The vertical singlet–triplet gap of SF₂, by partitioning

SF₂ lies in the yz plane, with z pointing from S along the bisector of its two equal bonds. It has S–F = 1.62 Å and ∠FSF = 100°. Ĥ is the Coulomb Hamiltonian of 20 electrons (14 more are frozen) in 12 orbitals: 5a₁² 3b₂² 6a₁² 4b₂² 2b₁² 7a₁² 1a₂² 5b₂² 8a₁² 3b₁² of Hartree–Fock (RHF) in cc-pVDZ, and the 2 virtual combinations closest to the STO-3G space. Its rounded integrals define a finite-basis problem, not the continuum one. Energies are in mEh, with totals counted from E(RHF) = −596.333 Eh. The Fock levels are 5a₁ −1658 (85% on F), 3b₂ −1621 (94% on F), 6a₁ −986 (60% on S), 4b₂ −755 (80% on F), 2b₁ −734, 7a₁ −734, 1a₂ −693 (100% on F), 5b₂ −658 (100% on F), 8a₁ −595 (54% on F), 3b₁ −404 (84% on S), 6b₂ 224 (74% on S) and 9a₁ 247 (65% on S). Percentages are uncertified weights of orbitals on sets of like atoms and, below, of vectors in excitations i → a of the RHF determinant (only the largest are listed). The active orbitals are then relaxed to minimize the mean energy of the two states below (CASSCF), and keep their names.

Bound G = E(triplet) − E(singlet) between the lowest states of each spin in these orbitals (labels in C₂v), from growing sets of perturbatively selected configurations. Bounds are rounded outwards. Widths are taken from the printed bounds; other table entries, intermediate steps and diagnostics use unrounded values.

As an exception, the bounds on G come from the printed bounds on the two energies. The Ritz bound U is rounded up.

Each set starts from the heaviest configuration in its spin's lowest state, as found by an untimed diagonalization. The kept configurations give a Ritz bound U, with residual r. Replacing Ĥ's block among the others by anything smaller gives a lower bound, as a small Schur complement. Two choices are a flat floor q, and a scaled diagonal U + κ(D − U), with D each configuration's mean energy. The best q and κ are found from that whole block, and proved by Cholesky factorizations. For small r, the scaled bound is usually about U − e₂/κ, where e₂ = Σr²/(D − U) is the second-order correction.

The singlet (480 ¹A₁ states) starts from RHF's occupations. Its largest second-order terms are 6.74 (4b₂ 8a₁ → 6b₂ 9a₁), 6.53 (8a₁² → 6b₂²) and 6.20 (5b₂ 8a₁ → 6b₂ 9a₁). With a residual norm of 289.72 and q = 288, the flat bound is 145.21 − √(142.79² + 289.72²) ≈ −177.8.
kept | ms | U | ‖r‖ | q | flat bound | e₂ | κ | scaled bound | state that limits κ
1 | 100 | 2.5 | 290 | 288 | −177.8 | 60.1 | 0.48 | −104.0 | 59% 5b₂ → 6b₂
6 | 93 | −15.8 | 247 | 290 | −154.7 | 38.5 | 0.52 | −84.0 | 29% 3b₁² → 6b₂²
15 | 95 | −31.9 | 196 | 347 | −124.1 | 20.8 | 0.53 | −72.0 | 27% 1a₂² → 6b₂²
43 | 92 | −47.3 | 118 | 556 | −72.4 | 5.87 | 0.54 | −58.8 | 27% 1a₂² → 6b₂²
102 | 120 | −52.2 | 44.1 | 763 | −55.0 | 0.699 | 0.61 | −53.5 | 21% 1a₂ 5b₂ 3b₁ → 6b₂² 9a₁
216 | 200 | −52.88 | 15.7 | 1208 | −53.09 | 0.0710 | 0.65 | −53.00 | 22% 1a₂² 8a₁ → 6b₂² 9a₁
With 102 kept, the scaled bound is 0.55 under the uncertified −52.951, and the flat one 2.0. Plain U − e₂ is no bound: with 15 kept it gives −52.7, above that −52.951.

The triplet (529 ³A₂ states) starts from 3b₁ → 6b₂. Its largest second-order terms are 3.98 (1a₂ 5b₂ → 6b₂ 9a₁), 3.67 (4b₂ 8a₁ 3b₁ → 6b₂² 9a₁) and 3.44 (2b₁ 8a₁ → 6b₂ 9a₁). With a residual norm of 278.22 and q = 355, the flat bound is 236.44 − √(118.56² + 278.22²) ≈ −66.0.
kept | ms | U | ‖r‖ | q | flat bound | e₂ | κ | scaled bound | state that limits κ
1 | 130 | 117.9 | 278 | 355 | −66.0 | 63.1 | 0.45 | 4.3 | 61% 2b₁ → 6b₂
5 | 120 | 112.3 | 261 | 387 | −49.1 | 51.7 | 0.50 | 20.1 | 54% 2b₁ → 6b₂
17 | 120 | 102.5 | 234 | 405 | −30.4 | 37.7 | 0.53 | 35.8 | 26% 2b₁ → 6b₂
46 | 120 | 78.5 | 162 | 455 | −12.0 | 13.4 | 0.54 | 50.8 | 26% 7a₁ 1a₂ → 6b₂²
112 | 140 | 69.1 | 84.0 | 461 | −1.0 | 3.58 | 0.64 | 62.1 | 54% 7a₁ 5b₂ 3b₁ → 6b₂² 9a₁
238 | 260 | 66.11 | 29.5 | 905 | 64.88 | 0.318 | 0.69 | 65.61 | 38% 7a₁ 1a₂ → 6b₂²
With 112 kept, the scaled bound is 3.7 under the uncertified 65.781, and the flat one 67. Ignoring the signs outside the kept 112, as Gershgorin's discs do, would cut κ from 0.64 to −0.42.

Factorizations show that no other symmetry of either spin in this space falls below its bound. Row by row, with the better lower bound, G lies in [1.8, 221.9], [35.9, 196.3], [67.7, 174.5], [98.1, 137.3], [114.3, 122.6] and [118.49, 119.11]. The last is [3.224, 3.242] eV, with a width of 0.52% of the uncertified |G| = 118.7 mEh. In this space the singlet is lower, as row 1 is the first to show.

Varying ∠FSF, with new orbitals and about 45% kept:
∠FSF | singlet | energy | triplet | energy | G
90° | ¹A₁, 96% RHF's occupations | [−49.86, −49.74] | ³A₂, 96% 3b₁ → 6b₂ | [45.82, 46.26] | [95.56, 96.12]
100° | ¹A₁, 96% RHF's occupations | [−53.00, −52.88] | ³A₂, 96% 3b₁ → 6b₂ | [65.61, 66.11] | [118.49, 119.11]
110° | ¹A₁, 95% RHF's occupations | [−48.46, −48.31] | ³B₁, 94% 3b₁ → 9a₁ | [66.74, 67.18] | [115.05, 115.64]
130° | ¹A₁, 94% RHF's occupations | [−23.15, −22.96] | ³B₁, 95% 3b₁ → 9a₁ | [25.75, 26.25] | [48.71, 49.40]
150° | ¹A₁, 92% RHF's occupations | [14.43, 14.66] | ³B₁, 94% 3b₁ → 9a₁ | [7.00, 7.52] | [−7.66, −6.91]
170° | ¹A₁, 83% RHF's occupations | [45.89, 46.15] | ³B₁, 95% 3b₁ → 9a₁ | [10.42, 10.75] | [−35.73, −35.14]

So G is higher at 100° than at any other value shown, and it has opposite signs at 130° and 150°.